Replacing the long-range repulsion in an acyclic C₉H₁₁ non-Kekulé triradical by a short-range lower bound

The molecule is C₉H₁₁, with the SMILES [CH2]C(=C)C=CC=C([CH2])[CH2]. Its nine carbons, numbered in that order, have one π orbital each, and the eight bonds are 1–2–3, 4–5–6–7–8, 2–4 and 7–9. The Hamiltonian is H = −t Σ hᵢⱼ + U Σ nᵢ↑nᵢ↓ + Σ Vᵢⱼ(nᵢ − 1)(nⱼ − 1), where hᵢⱼ = Σσ (c†ᵢσ cⱼσ + h.c.) hops along a bond. Here t = 2.4 eV and U = 11.13 eV. The geometry is idealized as flat, with bonds of 1.4 Å and 120° angles; 1–2–4–5, 2–4–5–6, 4–5–6–7 and 5–6–7–9 are trans. The last sum has each pair of atoms once. At r Å apart, Vᵢⱼ is the Mataga–Nishimoto form U/(1 + Ur/14.4) rounded to 0.01 eV, which at the shortest distances gives 5.35 eV at 1.40 Å, 3.87 eV at 2.425 Å and 3.52 eV at 2.80 Å.

E₀ is the lowest energy of this finite Pariser–Parr–Pople model with nine π electrons. How much of the repulsion can a short-range model keep, while staying below it as an operator?

Bounds are rounded outwards (lower ones down, upper ones up), and the uniform repulsion W is rounded down. Errors come from the printed numbers.

Up to one-body terms the repulsion is ½Σᵢⱼ Vᵢⱼnᵢnⱼ, with Vᵢᵢ = U. Its rows for inequivalent atoms are:
atom 1: 11.13, 5.35, 3.87, 3.87, 2.88, 2.34, 1.95, 1.87, 1.68
atom 2: 5.35, 11.13, 5.35, 5.35, 3.87, 2.88, 2.34, 2.27, 1.95
atom 3: 3.87, 5.35, 11.13, 3.87, 3.52, 2.62, 2.27, 2.34, 1.87
atom 4: 3.87, 5.35, 3.87, 11.13, 5.35, 3.87, 2.88, 2.62, 2.34
atom 5: 2.88, 3.87, 3.52, 5.35, 11.13, 5.35, 3.87, 3.52, 2.88

Put xᵢ = nᵢ − 1, so that Σxᵢ = 0; all eigenvalues below are on such neutral vectors. If V − W is positive semidefinite on them, dropping ½x·(V − W)x can only lower the energy. This is Onsager's argument, and it leaves the repulsion W and a one-body potential. The simpler model's ground state, tried in the full H, also gives an upper bound. A uniform on-site W can be as large as V's least eigenvalue, 4.775 eV, whose charge pattern is (0.09, −0.44, 0.18, 0.39, −0.46, 0.39, −0.44, 0.18, 0.09). With W = 4.77 eV, the dropped term's mean in H's numerical ground state is spread over V's eigenvectors as follows.

eigenvalue v | ⟨x²⟩ along it | ½(v − 4.77)⟨x²⟩
4.775 | 0.5061 | 0.001
4.846 | 0.4649 | 0.018
5.509 | 0.4144 | 0.153
6.528 | 0.2575 | 0.226
7.100 | 0.1853 | 0.216
7.434 | 0.1899 | 0.253
9.332 | 0.1062 | 0.242
15.815 | 0.0390 | 0.215

A small semidefinite program then chooses, for each of three ranges, a W that is positive semidefinite on neutral vectors and makes that mean nearly least, and V − W ⪰ 0 is checked exactly after rounding. The table has one entry of each symmetry class where some W isn't 0.

atom or pair | V | W on-site | W up to one bond | W up to two bonds
1 | 11.13 | 6.99 | 6.64 | 9.42
2 | 11.13 | 3.73 | 6.38 | 8.62
3 | 11.13 | 6.62 | 7.17 | 8.62
4 | 11.13 | 5.53 | 6.28 | 7.59
5 | 11.13 | 4.15 | 5.39 | 6.08
1–2 | 5.35 | 0 | 1.00 | 3.35
2–3 | 5.35 | 0 | 1.12 | 2.98
2–4 | 5.35 | 0 | 0.94 | 2.46
4–5 | 5.35 | 0 | 0.63 | 1.22
1–3 | 3.87 | 0 | 0 | 1.99
1–4 | 3.87 | 0 | 0 | 1.54
2–5 | 3.87 | 0 | 0 | 0.32
3–4 | 3.87 | 0 | 0 | 1.16
4–6 | 3.87 | 0 | 0 | 0.40

Each interacting model's energy is certified by Barta's inequality in Lieb's cone of spin-reflection-positive states, in about 0.1 s. The best determinant found, with Sᶻ = 3/2, gives −12.687 eV, which is 1.111 eV above the last row's upper bound. Errors are measured from that bound, as shares of this correlation energy.

W | largest eigenvalue of V − W | dropped term's mean in H's state | Σ⟨nᵢ↑nᵢ↓⟩ in the simpler model | E₀ ≥ | E₀ ≤ | lower bound's error
none (Hartree) | 15.82 | 6.484 | degenerate | −22.714 | – | 803%
uniform on-site | 11.05 | 1.324 | 1.26 | −15.292 | −13.594 | 134%
on-site | 10.44 | 0.908 | 1.19 | −14.806 | −13.674 | 91%
up to one bond | 7.54 | 0.455 | 1.14 | −14.284 | −13.762 | 44%
up to two bonds | 0.81 | 0.164 | 1.10 | −13.965 | −13.795 | 15%
all of V | 0.00 | 0.000 | 1.08 | −13.799 | −13.798 | –

Cutting V off in the fluctuations x, while keeping the one-body potential, isn't safe. Taking U alone or U and the bonds' Vᵢⱼ as W leaves least eigenvalues of −6.36 and −7.55 eV in V − W, and gives energies of about −9.494 and −13.610 eV, both above E₀.